Two-dimensional OHe⁹⁺ at a bond length of 0.3, odd in x: a moment bootstrap for the energy, and which identities to add

An electron moves in the xz plane around two fixed nuclei on the z axis: A, of charge 8, at z = −0.15, and B, of charge 2, at z = 0.15. Its distances are a from A and b from B. E is the lowest level that is odd in x. In atomic units, without the constant Coulomb energy between A and B,
  H = −∇²/2 + V, with V = −8/a − 2/b.
A large variational calculation gives E ≈ −19.4693 (computed), and the continuum for this symmetry starts at 0. The task is to prove a lower bound without a basis set.

The configurations are |a − b| ≤ 0.3 ≤ a + b. Let c = (a² + b² − 0.09)/(2ab), the cosine of the angle between the directions to A and B. The lowest state is unique and has no nodes beyond those that its symmetry forces, so it is χ times a function of a and b, where χ = x. As ∇²χ = 0, ∇²(χf) = χΔf, where Δf = ∇²f + 2∇χ·∇f/χ. Then
  |∇a|² = 1, |∇b|² = 1, ∇a·∇b = c, Δa = 3/a, Δb = 3/b.

Let ψ be the lowest state, ⟨X⟩ the mean of X with weight |ψ|², and g = ∇ ln(ψ/χ). For any function f, ⟨f(H − E)⟩ = 0, which after integrating by parts reads
  ⟨f|g|²/2 + f(V − E) − Δf/4⟩ = 0.
For any vector field Y, integrating by parts gives
  ⟨Y·g + div Y/2⟩ = 0,
where div includes the weight |χ|², so that div(h∇v) = ∇h·∇v + hΔv. Here Y and ∇f must stay bounded near the charges, have no jumps, and grow at most like a power, so that no boundary term is left. The bootstrap keeps a few of these identities, forgets that they come from a wave function, and allows any probability distribution of the configuration and of g that satisfies them. The bound is the lowest energy of any allowed distribution. An identity that this distribution already satisfies can't improve it alone. One that it violates may not either, if other distributions tie with it. To prove a bound, add the identities with multipliers, so that f and Y become sums. Completing the square in g gives
  ⟨f(V − E) − Δf/4 + div Y/2 − |Y|²/(2f)⟩ ≤ 0, provided that f ≥ 0.
So if the function in these brackets is nowhere negative with E₀ in place of E, then (E − E₀)⟨f⟩ ≥ 0, and E ≥ E₀. “Proved” means that this was verified rigorously for all configurations by Bernstein subdivision. Proved bounds are rounded down, and the gaps and their percentages come from the bounds and E as printed. Limits are for ε → 0⁺, and a vanishing probability can still add to a mean that is large there. The distributions are rounded, so they meet even the kept identities only to within about 3% of their terms.

Each round scans a list of 28 simple identities for single additions, taking each f with its matching Y. It also looks for groups, by adding all the identities up to some degree and, if they gain, dropping the least useful in turn. It sets aside additions that gain too little, are numerically doubtful, or would bring more than 6 new identities or 17 in all. Of the rest it keeps the one with the largest estimate of ln(old gap/new gap)/(n + 1), even if another has a better bound. Here n is the number of identities added, and the gap is to the computed E. Any other additions shown are picked afterwards, and only if their bounds are worse and don't nearly tie. The tests on the distributions also come afterwards, and play no part in the choice.

Start with (1), (2) and (3):
  (1) f = 1: ⟨|g|²⟩/2 − 8⟨1/a⟩ − 2⟨1/b⟩ − E = 0.
  (2) Y = ∇a: ⟨∇a·g⟩ + 3⟨1/a⟩/2 = 0.
  (3) Y = ∇b: ⟨∇b·g⟩ + 3⟨1/b⟩/2 = 0.
With f = 1 and Y = 5.34∇a + 1.334∇b, E ≥ −22.3 is proved, which leaves a gap of 2.8 to the computed E.
The allowed distribution with the lowest energy is about this one (computed), which no wave function has:
  probability 1 at a = 0.5, b = 0.8 (on the axis, on the side of A), with g = −5.34∇a − 1.3∇b
  probability 3.2ε at a = 0.3 + ε, b = ε (at B), with g = −5.34∇a − 1.3∇b
  probability 2.4ε at a = ε, b = 0.3 + ε (at A), with g = −5.34∇a − 1.3∇b

Round 1. Some of the candidate identities, tested on this distribution with E = −22.3:
  (4) f = b: ⟨b|g|²⟩/2 − 3⟨1/b⟩/4 − 2 − 8⟨b/a⟩ − E⟨b⟩ = 0.
    Here the left side is 17.6 − 3.3 − 2.0 − 18.6 + 17.8 ≈ 11.5.
  (5) Y = a∇a: ⟨a∇a·g⟩ + 2 = 0.
    Here the left side is −3.32 + 2.00 ≈ −1.32.
  (6) Y = b∇a: ⟨b∇a·g⟩ + 3⟨b/a⟩/2 + ⟨c⟩/2 = 0.
    Here the left side is −5.31 + 3.48 + 0.50 ≈ −1.33.
  (7) Y = b∇b: ⟨b∇b·g⟩ + 2 = 0.
    Here the left side is −5.31 + 2.00 ≈ −3.31.
  (8) f = b²: ⟨b²|g|²⟩/2 − 2 − 8⟨b²/a⟩ − 2⟨b⟩ − E⟨b²⟩ = 0.
    Here the left side is 14.1 − 2.0 − 12.0 − 1.6 + 14.3 ≈ 12.8.
  (9) Y = b²∇a: ⟨b²∇a·g⟩ + 3⟨b²/a⟩/2 + ⟨bc⟩ = 0.
    Here the left side is −4.25 + 2.24 + 0.80 ≈ −1.21.
  (10) Y = b²∇b: ⟨b²∇b·g⟩ + 5⟨b⟩/2 = 0.
    Here the left side is −4.25 + 2.00 ≈ −2.25.
Adding identities to those kept so far would give (computed):
  (4), (6) and (7): E ≥ −21.31
  (8), (9) and (10): E ≥ −21.53
  (4), (5) and (6): E ≥ −19.88
Keep (4), (5) and (6). Leaving one of them out would give, for example (computed):
  (4) and (5) alone: no gain (meaning under about 1% of what is left to gain)
  (4) and (6) alone: E ≥ −21.61
With f = 1 + 2.9b and Y = (3.974 − 1.86a + 20b)∇a + 3.1∇b, E ≥ −19.89 is proved, which leaves a gap of 0.42.
The allowed distribution with the lowest energy is about this one (computed), which no wave function has:
  probability 0.494 at a = 0.334, b = 0.634 (on the axis, on the side of A), with g = −5.65∇a − 1.1∇b
  probability 0.49 at a = 0.331, b = 0.184 (on the side of B), with g = −4.59∇a − 2.02∇b
  probability 0.016 at a = 0.015, b = 0.285 (between A and B, on the side of A), with g = −5.28∇a − 1.7∇b

Round 2. Some of the candidate identities, tested on this distribution with E = −19.89:
  (11) f = a: ⟨a|g|²⟩/2 − 3⟨1/a⟩/4 − 8 − 2⟨a/b⟩ − E⟨a⟩ = 0.
    Here the left side is 6.46 − 3.02 − 8.00 − 2.29 + 6.51 ≈ −0.34.
  (12) Y = a∇b: ⟨a∇b·g⟩ + 3⟨a/b⟩/2 + ⟨c⟩/2 = 0.
    Here the left side is −1.77 + 1.71 + 0.35 ≈ 0.29.
  (7) as above.
    Here the left side is −2.46 + 2.00 ≈ −0.46.
Adding identities to those kept so far would give (computed):
  (11) and (12): E ≥ −19.76
  (7) and (11): E ≥ −19.72
Keep (7) and (11). Leaving one of them out would give, for example (computed):
  (11) alone: E ≥ −19.82
  (7) alone: E ≥ −19.78
With f = 1 − 0.6a + 1.237b and Y = (4.34 − 4.3a + 9b)∇a + (1.92 − 0.7b)∇b, E ≥ −19.73 is proved, which leaves a gap of 0.26.
The allowed distribution with the lowest energy is about this one (computed), which no wave function has:
  probability 0.79 at a = 0.234, b = 0.389 (on the side of A), with g = −5.1∇a − 1.2∇b
  probability 0.21 at a = 0.425, b = 0.205 (on the side of B), with g = −4.36∇a − 1.78∇b
  probability 0.066ε at a = 1/ε, b = 1/ε + 0.3 (far away, on the axis, on the side of A), with g = −7.38∇a + 1.1∇b

Round 3. Some of the candidate identities, tested on this distribution with E = −19.73:
  (13) f = a²: ⟨a²|g|²⟩/2 − 2 − 2⟨a²/b⟩ − 8⟨a⟩ − E⟨a²⟩ = 0.
    Here the left side tends to +∞.
  (14) Y = a²∇a: ⟨a²∇a·g⟩ + 5⟨a⟩/2 = 0.
    Here the left side tends to −∞.
  (15) Y = a²∇b: ⟨a²∇b·g⟩ + 3⟨a²/b⟩/2 + ⟨ac⟩ = 0.
    Here the left side tends to −∞.
  (12) as above.
    Here the left side is −1.69 + 1.37 + 0.33 ≈ 0.01.
  (8) as above.
    Here the left side tends to +∞.
  (9) as above.
    Here the left side tends to −∞.
  (10) as above.
    Here the left side tends to −∞.
Adding identities to those kept so far would give (computed):
  (13), (14) and (15): E ≥ −19.604
  (12): no gain
  (8), (9) and (10): E ≥ −19.570
Keep (8), (9) and (10). Leaving one of them out would give, for example (computed):
  (8) and (9) alone: E ≥ −19.576
With f = 1 − 0.7a + 0.586b + 0.1b² and Y = (4.274 − 4.54a + 5.8b − 0.5b²)∇a + (1.421 − 0.9b + 0.4b²)∇b, E ≥ −19.573 is proved, which leaves a gap of 0.10.
The allowed distribution with the lowest energy is about this one (computed), which no wave function has:
  probability 0.43 at a = 0.443, b = 0.615 (on the side of A), with g = −5.18∇a − 0.94∇b
  probability 0.39 at a = 0.264, b = 0.315 (on the side of A), with g = −4.81∇a − 1.2∇b
  probability 0.18 at a = 0.351, b = 0.185 (on the side of B), with g = −4.31∇a − 1.46∇b
  probability 0.74ε at a = ε, b = 0.3 + ε (at A), with g = −5.04∇a − ∇b

Round 4. Some of the candidate identities, tested on this distribution with E = −19.573:
  (15) as above.
    Here the left side is −0.645 + 0.515 + 0.251 ≈ 0.121.
  (12) as above.
    Here the left side is −1.65 + 1.47 + 0.33 ≈ 0.15.
  (16) f = ab: ⟨ab|g|²⟩/2 − 3⟨a/b⟩/4 − 3⟨b/a⟩/4 − 2⟨a⟩ − 8⟨b⟩ − ⟨c⟩/2 − E⟨ab⟩ = 0.
    Here the left side is 2.78 − 0.73 − 1.03 − 0.71 − 3.36 − 0.33 + 3.16 ≈ −0.22.
  (14) as above.
    Here the left side is −0.766 + 0.892 ≈ 0.126.
  (17) Y = ab∇a: ⟨ab∇a·g⟩ + 2⟨b⟩ + ⟨ac⟩/2 = 0.
    Here the left side is −0.938 + 0.841 + 0.126 ≈ 0.029.
  (18) f = ab²: ⟨ab²|g|²⟩/2 − 2⟨a⟩ − 3⟨b²/a⟩/4 − 2⟨ab⟩ − 8⟨b²⟩ − ⟨bc⟩ − E⟨ab²⟩ = 0.
    Here the left side is 1.49 − 0.71 − 0.45 − 0.32 − 1.66 − 0.31 + 1.65 ≈ −0.31.
  (19) Y = ab²∇a: ⟨ab²∇a·g⟩ + 2⟨b²⟩ + ⟨abc⟩ = 0.
    Here the left side is −0.499 + 0.415 + 0.126 ≈ 0.042.
  (20) Y = ab²∇b: ⟨ab²∇b·g⟩ + 5⟨ab⟩/2 + ⟨b²c⟩/2 = 0.
    Here the left side is −0.443 + 0.403 + 0.083 ≈ 0.043.
  (13) as above.
    Here the left side is 2.25 − 2.00 − 0.69 − 2.85 + 2.62 ≈ −0.67.
Adding identities to those kept so far would give (computed):
  (15): E ≥ −19.550
  (12): E ≥ −19.545
  (18), (19) and (20): no gain
  (12), (14), (16) and (17): E ≥ −19.509
  (13), (14) and (15): E ≥ −19.542
Keep (12), (14), (16) and (17). Leaving one of them out would give, for example (computed):
  (12), (14) and (16) alone: E ≥ −19.529
  (12), (16) and (17) alone: E ≥ −19.529
With f = 1 − 0.37a + 0.405b + 0.93ab − 0.82b² and Y = (4.7777 − 3.13a + 4.6b − 1.1a² + 7ab − 6.4b²)∇a + (1.0294 + 1.9a − 2b + 0.3b²)∇b, E ≥ −19.51 is proved, which leaves a gap of 0.041.
One more round was tried, but did not end in a better proved bound.

With 15 identities, the gap is 1.4% of the first one, and 0.21% of the binding energy.